The scattering length of the potential e^(−r) + 30e^(−3r/2) in the s wave, bounded by its Born series

In the continuum in three dimensions, H = −∇² + g v(r) (ħ = 1, mass ½), with v(r) = e^(−r) + 30e^(−3r/2). At zero energy and ℓ = 0 the radial function R approaches 1 − a/r. How tightly do N Born terms confine a at g = −0.06 and g = 0.15, and what changes with v multiplied by e^(−r)?

Bounds are rounded outwards (lower ones down, upper ones up), as is the limit on the eigenvalues x, but coefficients in formulas go to the nearest. Percentages, except shares of μ, come from the printed numbers.

Expand r R = Σ(−g)ⁿfₙ from the free solution f₀ = r. Later orders are bounded and solve −fₙ₊₁″ = v fₙ with fₙ₊₁(0) = 0. Then a = m₀g − m₁g² + m₂g³ − …, with mₙ = fₙ₊₁(∞).

v f₀ = r e^(−r) + 30r e^(−3r/2)
f₁ = 178/9 − (2 + r)e^(−r) − (160/9 + 40r/3)e^(−3r/2)
m₀ = 178/9 ≈ 19.77778
v f₁ = 178e^(−r)/9 + 1780e^(−3r/2)/3 − (2 + r)e^(−2r) − (700/9 + 130r/3)e^(−5r/2) − (1600/3 + 400r)e^(−3r)
f₂ = 474799/2700 − 178e^(−r)/9 − 7120e^(−3r/2)/27 + (3/4 + r/4)e^(−2r) + (4048/225 + 104r/15)e^(−5r/2) + (800/9 + 400r/9)e^(−3r)
m₁ = 474799/2700 ≈ 175.8515
m₂ ≈ 1711.665, m₃ ≈ 16874.30, m₄ ≈ 166720.0, m₅ ≈ 1647879

These are moments of a positive measure μ on the eigenvalues x of the Birman–Schwinger kernel K = √v (−∇²)⁻¹ √v, and a = ∫ g dμ/(1 + gx). Here Tr K = 43/3 ≈ 14.333 and Tr K² = 9197/90 ≈ 102.19, which exceeds each x², so 0 < x < 1/0.098. For g > −0.098, Jensen's inequality for dμ shows that (178g/9)/(1 + 474799g/53400) is below a for repulsion and above it for attraction. For x dμ it gives a ≤ 178g/9 − (474799g²/2700)/(1 + 9.73358g). For (1 − 0.098x)dμ, whose mean is (m₁ − 0.098m₂)/(m₀ − 0.098m₁) ≈ 3.18683, it gives a ≥ 3.69982g/(1 + 3.18683g) + 16.0780g/(1 + 500g/49). With m₀m₂ − m₁² ≈ 2929.2, m₀m₃ − m₁m₂ ≈ 32737 and m₁m₃ − m₂² ≈ 37574, the two-point Gauss rule sharpens the first formula to (178g/9 + 45.1905g²)/(1 + 11.1763g + 12.8276g²). Decimals are shown rounded, while these formulas, the Born sums and the bounds use unrounded ones. The tables use such rules for N moments, fixing nodes at the ends of the range as needed (Radau, Lobatto), and gaps are relative to a as found by direct integration.

At g = −0.06 the sector has no bound state, since 0.06 < 0.098:
N | Born sum | lower | upper | gap
1 | −1.187 | −3.07 | −1.18 | 69%
2 | −1.820 | −2.820 | −2.54 | 10%
3 | −2.189 | −2.763 | −2.708 | 2.0%
4 | −2.408 | −2.739 | −2.72623 | 0.47%
5 | −2.538 | −2.72741 | −2.726715 | 0.025%
6 | −2.615 | −2.726757 | −2.72673185 | 0.00092%
Direct integration (uncertified) gives −2.72673210, so the four-term sum misses by 12% and the Gauss rule by 0.018%.

At g = 0.15 the series diverges, its radius being below m₀/m₁ ≈ 0.1125:
N | Born sum | lower | upper | gap
1 | 2.967 | 1.17 | 2.97 | 134%
2 | −0.9900 | 1.271 | 1.404 | 9.9%
3 | 4.787 | 1.328 | 1.359 | 2.3%
4 | −3.756 | 1.34346 | 1.3500 | 0.49%
5 | 8.905 | 1.34375 | 1.344161 | 0.031%
6 | −9.866 | 1.3441095 | 1.344139 | 0.0022%
Direct integration (uncertified) gives 1.3441111, so the upper bound has 90% of the slack at N = 4.

With v multiplied by e^(−r):
v f₀ = r e^(−2r) + 30r e^(−5r/2)
f₁ = 409/100 − (1/4 + r/4)e^(−2r) − (96/25 + 24r/5)e^(−5r/2)
m₀ = 409/100 = 4.09
v f₁ = 409e^(−2r)/100 + 1227e^(−5r/2)/10 − (1/4 + r/4)e^(−4r) − (567/50 + 123r/10)e^(−9r/2) − (576/5 + 144r)e^(−5r)
f₂ = 10022567/777600 − 409e^(−2r)/400 − 2454e^(−5r/2)/125 + (3/128 + r/64)e^(−4r) + (5042/6075 + 82r/135)e^(−9r/2) + (864/125 + 144r/25)e^(−5r)
m₁ = 10022567/777600 ≈ 12.88910
m₂ ≈ 44.32293, m₃ ≈ 154.3112
Now Tr K = 101/20 = 5.05 and Tr K² = 275107/21600 ≈ 12.736, so 0 < x < 1/0.28. For g > −0.28, 0.666850g/(1 + 0.995080g) + 3.42315g/(1 + 25g/7) ≤ a ≤ 409g/100 − 12.8891g²/(1 + 3.43879g). At g = −0.06 that is −0.303956 ≤ a ≤ −0.303863, around the integrated −0.30390394, a gap of 0.031% instead of 2.0%. The Gauss rule (409g/100 + 3.26653g²)/(1 + 3.95003g + 1.61111g²) gives a ≤ −0.30390359. Numerically, the largest x is 1/0.2865 instead of 1/0.1012, and its share of μ 89% instead of 88%.